The third electron miniband of a CdZnSe/ZnSe superlattice with six layers in 12.3 nm

At zero in-plane momentum, an electron's envelope u(z) has H = −(d/dz) p (d/dz) + V, with p = (38.1/m) meV nm² for a relative mass m. These model layers repeat without end:

layer | material | d (nm) | V (meV) | m
1 | ZnSe | 0.8 | 250 | 0.16
2 | Cd0.3Zn0.7Se | 3 | 0 | 0.14
3 | ZnSe | 0.5 | 250 | 0.16
4 | Cd0.3Zn0.7Se | 2.5 | 0 | 0.14
5 | ZnSe | 2.5 | 250 | 0.16
6 | Cd0.3Zn0.7Se | 3 | 0 | 0.14

Enclose miniband 3 for all Bloch vectors, in meV.

All bounds are rounded outwards (lower ones down, upper ones up). Widths, gaps and percentages come from the printed bounds.

A free (Neumann) cut lets u jump, so it can only lower the levels. A hard (Dirichlet) one forces u = 0, and can only raise them. Neither leaves any dependence on the Bloch vector. Cutting all six interfaces leaves boxes with levels V + p(jπ/d)², from j = 0 if free and j = 1 if hard. Here p ≈ 238.125, 272.143, 238.125, 272.143, 238.125, 272.143 and pπ²/d² ≈ 3672.2, 298.44, 9400.8, 429.75, 376.03, 298.44. Rounded outwards, the free levels start 0, 0, 0, 250 and the hard ones 299, 299, 430, 627.

Cutting through the middles of layers 1, 3 and 5 leaves three wells.

between layers | lowest free levels ≥ | lowest hard levels ≤
1 and 3 | 38.8, 283.6 | 195.2, 783.2
3 and 5 | 65.4, 323.3 | 190.7, 731.7
5 and 1 | 61.7, 272.3 | 138.8, 542.5

Sorted, these put miniband 3 in [65.4, 195.2] and miniband 4 above 272.3, which proves a gap between them.

Each level is certified by a count. A layer's solution with end values u and w gives ⟨H − E⟩ = a(u² + w²) − 2buw, where q = √(|E − V|/p), a = pq cot qd and b = pq/sin qd (hyperbolic if E < V). Adding these forms gives an exact Schur complement, a cyclic matrix in which neighbouring interfaces couple by −b (the last by +b if u is antiperiodic). So the levels below E number Σ ⌊qd/π⌋, over layers with E > V, plus that matrix's negative pivots (Wittrick–Williams).

By Floquet theory the bottom of miniband 3 is the third periodic level. At E = 152.4, with p and q unrounded in the later columns:

layer | E − V | q | qd | a | b
1 | −97.6 | 0.6402 | 0.512 | 323.24 | 285.03
2 | 152.4 | 0.7483 | 2.245 | −162.74 | 260.69
3 | −97.6 | 0.6402 | 0.320 | 492.41 | 468.21
4 | 152.4 | 0.7483 | 1.871 | −63.00 | 213.18
5 | −97.6 | 0.6402 | 1.601 | 165.39 | 64.14
6 | 152.4 | 0.7483 | 2.245 | −162.74 | 260.69

From the interface before layer 1, the diagonal is 160.50, 160.50, 329.67, 429.41, 102.39, 2.65 and the corner entry −260.69. These rounded entries have pivots 161, −346, 526, 12.9, −3434, 0.20, of the same signs as the exact ones, so the count is 0 + 2 = 2 and the bottom is above 152.4.

The top of miniband 3 is the third antiperiodic level. At E = 175.4:

layer | E − V | q | qd | a | b
1 | −74.6 | 0.5597 | 0.448 | 317.29 | 287.94
2 | 175.4 | 0.8028 | 2.408 | −242.60 | 326.48
3 | −74.6 | 0.5597 | 0.280 | 488.62 | 470.09
4 | 175.4 | 0.8028 | 2.007 | −101.86 | 241.06
5 | −74.6 | 0.5597 | 1.399 | 150.57 | 70.05
6 | 175.4 | 0.8028 | 2.408 | −242.60 | 326.48

From the interface before layer 1, the diagonal is 74.69, 74.69, 246.02, 386.76, 48.71, −92.03 and the corner entry 326.48. These rounded entries have pivots 74.7, −1035, 349, −246, 284, −1.6, of the same signs as the exact ones, so the count is 0 + 3 = 3 and the top is below 175.4.

Bisecting on the same count gives the levels for each choice of cut:

cut at | bottom ≥ | top ≤ | excess over the last row's width | time
every interface | 0 | 430 | 1776% | –
every barrier | 65.4 | 195.2 | 466% | 0.2 s
middle of layer 1 only | 132.9 | 183.4 | 120% | 46 ms on average
middle of layer 2 only | 139 | 288 | 550% | –
middle of layer 3 only | 108.0 | 176.9 | 201% | –
middle of layer 4 only | 117 | 291 | 659% | –
middle of layer 5 only | 151.4 | 176.4 | 9.1% | –
middle of layer 6 only | 103 | 290 | 716% | –
no cut | 152.41 | 175.33 | – | 36 ms

With no cut, the bottom is also at most 152.42 and the top at least 175.32, so the width lies in [22.90, 22.92]. Miniband 2 ends in [103.78, 103.79], so the gap below lies in [48.62, 48.64]. Miniband 4 starts in [290.75, 290.76], so the gap above lies in [115.42, 115.44].